A three-state model of the dipole moment μ_y of nitrosyl fluoride, bounded by hand

Nitrosyl fluoride, FNO, lies in the yz plane, with z pointing from N to O and F on the +y side. It has F–N = 1.48 Å, N–O = 1.14 Å and ∠FNO = 111°. Take the Coulomb Hamiltonian Ĥ of 18 electrons (6 more are frozen) in 11 orbitals: 4a′² 5a′² 6a′² 7a′² 8a′² 1a″² 9a′² 2a″² 10a′² of Hartree–Fock (RHF) in cc-pVDZ, and the lowest 2 of the 3 virtual combinations closest to the STO-3G space. A is the dipole moment μ_y, Σqy over all charges q, about the centre of nuclear charge (in D).

Keep only the RHF determinant Φ and the normalized parts 1a″² → 3a″² of ĤΦ and 10a′ → 11a′ of AΦ. In that order, rounding defines a finite model. With rows separated by semicolons, the energy above Φ's, in 0.01 Eh, is
H = [0, 14, 0; 14, 100, 0; 0, 0, 51],
and A = −1.422 + 0.1B, with
B = [0, 0, 32; 0, 30, 0; 32, 0, −1].
Enclose ⟨B⟩ in the lowest eigenvector ψ of H, whose eigenvalue is E₀. Bounds are rounded outwards.

The bounds on s² and 2sΔ, and the second proof's energy U, are rounded up before they are used. Widths and the percentage come from the printed numbers.

Without its first row and column, H has Gershgorin discs that start at 100 and 51. By interlacing, its second eigenvalue is at least β = 51. The discs of B give −33 ≤ B ≤ 32. A trial vector with mean energy U and variance σ² is within an angle of ψ whose sine s obeys s² ≤ σ²/(σ² + (β − U)²). If B has mean b and variance Δ² in it, splitting ψ along and across it gives b − 2sΔ − s²(b + 33) ≤ ⟨B⟩ ≤ b + 2sΔ + s²(32 − b).

Φ itself has U = b = 0, σ² = 14² = 196 and Δ² = 32² = 1024. So s² ≤ 196/(196 + 51²) ≈ 0.0701, 2sΔ ≤ 17.0, and ⟨B⟩ lies in [−20, 20].

First-order perturbation theory gives (1, −14/100, 0/51), and 20 times that rounds to v = (20, −3, 0). Then v·v = 409, Hv = (−42, −20, 0) and Bv = (0, −90, 640), so U = −780/409 ≈ −1.90709, σ² = 2164/409 − U² ≈ 1.6540, b = 270/409 ≈ 0.660 and Δ² = 417700/409 − b² ≈ 1021. So s² ≤ 1.6540/(1.6540 + 52.907²) ≈ 0.000591, 2sΔ ≤ 1.56, and ⟨B⟩ lies in [−1.0, 2.3].

Correcting each entry but the first by its residual over H_ii − U gives (20, −3 + 25.7/101.9, 0/52.9), and 5 times that rounds to v = (100, −14, 0). Then v·v = 10196, Hv = (−196, 0, 0) and Bv = (0, −420, 3200), so U = −19600/10196 ≈ −1.9223225, σ² = 38416/10196 − U² ≈ 0.072428, b = 5880/10196 ≈ 0.577 and Δ² = 10416400/10196 − b² ≈ 1021. So s² ≤ 0.072428/(0.072428 + 52.922²) ≈ 2.59×10⁻⁵, 2sΔ ≤ 0.326, and ⟨B⟩ lies in [0.24, 0.91].

Correcting each entry but the first by its residual over H_ii − U gives (100, −14 + 26.9/101.9, 0/52.9), and 5 times that rounds to v = (500, −69, 0). Then v·v = 254761, Hv = (−966, 100, 0) and Bv = (0, −2070, 16000), so U = −489900/254761 ≈ −1.92297879, σ² = 943156/254761 − U² ≈ 0.0042734, b = 142830/254761 ≈ 0.561 and Δ² = 260284900/254761 − b² ≈ 1021. So s² ≤ 0.0042734/(0.0042734 + 52.923²) ≈ 1.53×10⁻⁶, 2sΔ ≤ 0.0791, and ⟨B⟩ lies in [0.48, 0.64].

A second proof needs no gap. If H + λB − L is positive, its mean in ψ gives λ⟨B⟩ ≥ L − E₀ ≥ L − U, with U = −1.92297 from the last v. Each L is just under the lowest eigenvalue of H + λB, found numerically, at the best of 12 round λ of each sign. For λ = 0.002 and L = −1.92199 that matrix is [1.92199, 14, 0.064; 14, 101.98199, 0; 0.064, 0, 52.91999]. Eliminating from the last row up, exactly but shown rounded, leaves [1.921913, 14; 14, 101.98199], and finally 1.921913 − 14²/101.98199 ≈ 5×10⁻⁶. All pivots are positive, so ⟨B⟩ ≥ (−1.92199 + 1.92297)/0.002 = 0.49.

For λ = −0.002 and L = −1.92422 that matrix is [1.92422, 14, −0.064; 14, 101.86422, 0; −0.064, 0, 52.92622]. Eliminating from the last row up, exactly but shown rounded, leaves [1.924143, 14; 14, 101.86422], and finally 1.924143 − 14²/101.86422 ≈ 1×10⁻⁵. All pivots are positive, so ⟨B⟩ ≤ (−1.92422 + 1.92297)/(−0.002) = 0.625.

The second proof's interval is 1.2 times narrower than the first proof's best. Together they put ⟨B⟩ in [0.49, 0.625], and this model's ⟨A⟩ in [−1.373, −1.3595] D. Diagonalization (uncertified) gives E₀ = −1.92302, a second eigenvalue of 51.0 against β = 51, and ⟨B⟩ = 0.556, of whose size the width is 24%. With all ¹A′ states of these orbitals, ⟨A⟩ would be −1.13; the bounds cover neither the truncation nor the rounding.